Counting the levels of He⁺ beside an antiproton under −0.125 at R = 12

An electron in ℝ³ has H = −½Δ − 2/r_A + 1/r_B in atomic units, with A and B fixed 12 apart. How many states, not counting spin, lie below E = −0.125?

Intervals for energies are rounded outwards (lower ends down, upper ends up). The percentage comes from the printed numbers.

The united atom, of charge 1, has n < 2 there, or 1 states. Separate atoms, each shifted by the other charge over R, have 1 + 4 + 9 = 14 on A under −5/24. The classical phase space holds 10.4. None of this is a proof.

With ξ = (r_A+r_B)/12, η = (r_B−r_A)/12 and axial angular momentum ±m, 2r_Ar_B(H + 0.125) splits into
X = −∂(ξ²−1)∂ + m²/(ξ²−1) + 9(ξ²−1) − 12ξ and Y = −∂(1−η²)∂ + m²/(1−η²) + 9(1−η²) − 36η.
Its positive prefactor keeps the number of negative directions, so each pair of eigenvalues with αᵢ + βⱼ < 0 is one level under −0.125, whose united-atom name has l = j+m and n = i+l+1. On Laguerre and Legendre series X and Y are diagonal plus squares. Dropping all squares gives αᵢ ≥ 6(2i+m+1) − m²/4 − 14 and βⱼ ≥ l(l+1) − 36. Keeping the squares among the first N and L coefficients raises these floors, and setting the other coefficients to zero gives ceilings. That brackets the number of levels at each m:
N | L | m=0 | m=1 | m=2 | m≥3 | states | time
0 | 0 | 0–20 | 0–13 | 0–8 | 0–4 | 0–70 | 4 ms
2 | 3 | 2–14 | 2–7 | 0–3 | 0–1 | 6–36 | 20 ms
3 | 5 | 4–8 | 2–3 | 1 | 0 | 10–16 | 20 ms
4 | 7 | 5–6 | 3 | 1 | 0 | 13–14 | 20 ms
5 | 9 | 5 | 3 | 1 | 0 | 13 | 20 ms

Here are the eigenvalues, each certified to a unit in its last place, and the last β with which each α has a negative sum. All of them grow with m, so the first empty m ends the list.
m = 0: α = −7.1, 5.1, 20.5, 38.6, …; β = −26.3, −7.6, 8.7, …. −7.1 pairs up to −7.6 (1sσ, 2pσ); 5.1 pairs up to −7.6 (2sσ, 3pσ); 20.5 pairs up to −26.3 (3sσ).
m = 1: α = −2.0, 12.0, 28.8, …; β = −16.2, 1.4, 16.5, …. −2.0 pairs up to 1.4 (2pπ, 3dπ); 12.0 pairs up to −16.2 (3pπ).
m = 2: α = 3.2, 18.8, …; β = −5.7, 10.9, …. 3.2 pairs up to −5.7 (3dδ).
m = 3: α = 8.5, …; β = 5.4, …. No sum is negative.
That makes exactly 5 + 2×(3 + 1) = 13 states.

Compared with the united atom, 2pσ, 2sσ, 2pπ, 3pπ, 3pσ, 3dδ, 3sσ and 3dπ have sunk below −0.125. The last level in is 3dπ, in [−0.1309, −0.1308], and the first out is 3dσ, in [−0.1057, −0.1056]. Phase space was 20% too low.

At R = 6, X's last terms become 2.25(ξ²−1) − 6ξ, and Y's 2.25(1−η²) − 18η.
m = 0: α = −4.2, 2.2, 11.3, 22.5, …; β = −11.9, −0.2, 9.5, …. −4.2 pairs up to −0.2 (1sσ, 2pσ); 2.2 pairs up to −11.9 (2sσ); 11.3 pairs up to −11.9 (3sσ).
m = 1: α = −2.0, 6.0, …; β = −5.4, 5.5, …. −2.0 pairs up to −5.4 (2pπ).
m = 2: α = 0.3, …; β = 1.8, …. No sum is negative.
That makes exactly 4 + 2×(1) = 6 states. From R = 12, the list loses 3dδ, 3dπ, 3pπ and 3pσ.

At R = 24, X's last terms become 36(ξ²−1) − 24ξ, and Y's 36(1−η²) − 72η.
m = 0: α = −13.0, 11.0, 38.7, 69.4, …; β = −55.8, −24.5, 4.0, 29.2, …. −13.0 pairs up to 4.0 (1sσ to 3dσ); 11.0 pairs up to −24.5 (2sσ, 3pσ); 38.7 pairs up to −55.8 (3sσ).
m = 1: α = −2.0, 24.0, 53.3, …; β = −39.3, −9.4, 17.5, …. −2.0 pairs up to −9.4 (2pπ, 3dπ); 24.0 pairs up to −39.3 (3pπ).
m = 2: α = 9.1, 36.9, …; β = −22.6, 6.0, …. 9.1 pairs up to −22.6 (3dδ).
m = 3: α = 20.3, …; β = −5.5, …. No sum is negative.
That makes exactly 6 + 2×(3 + 1) = 14 states. From R = 12, the list gains 3dσ.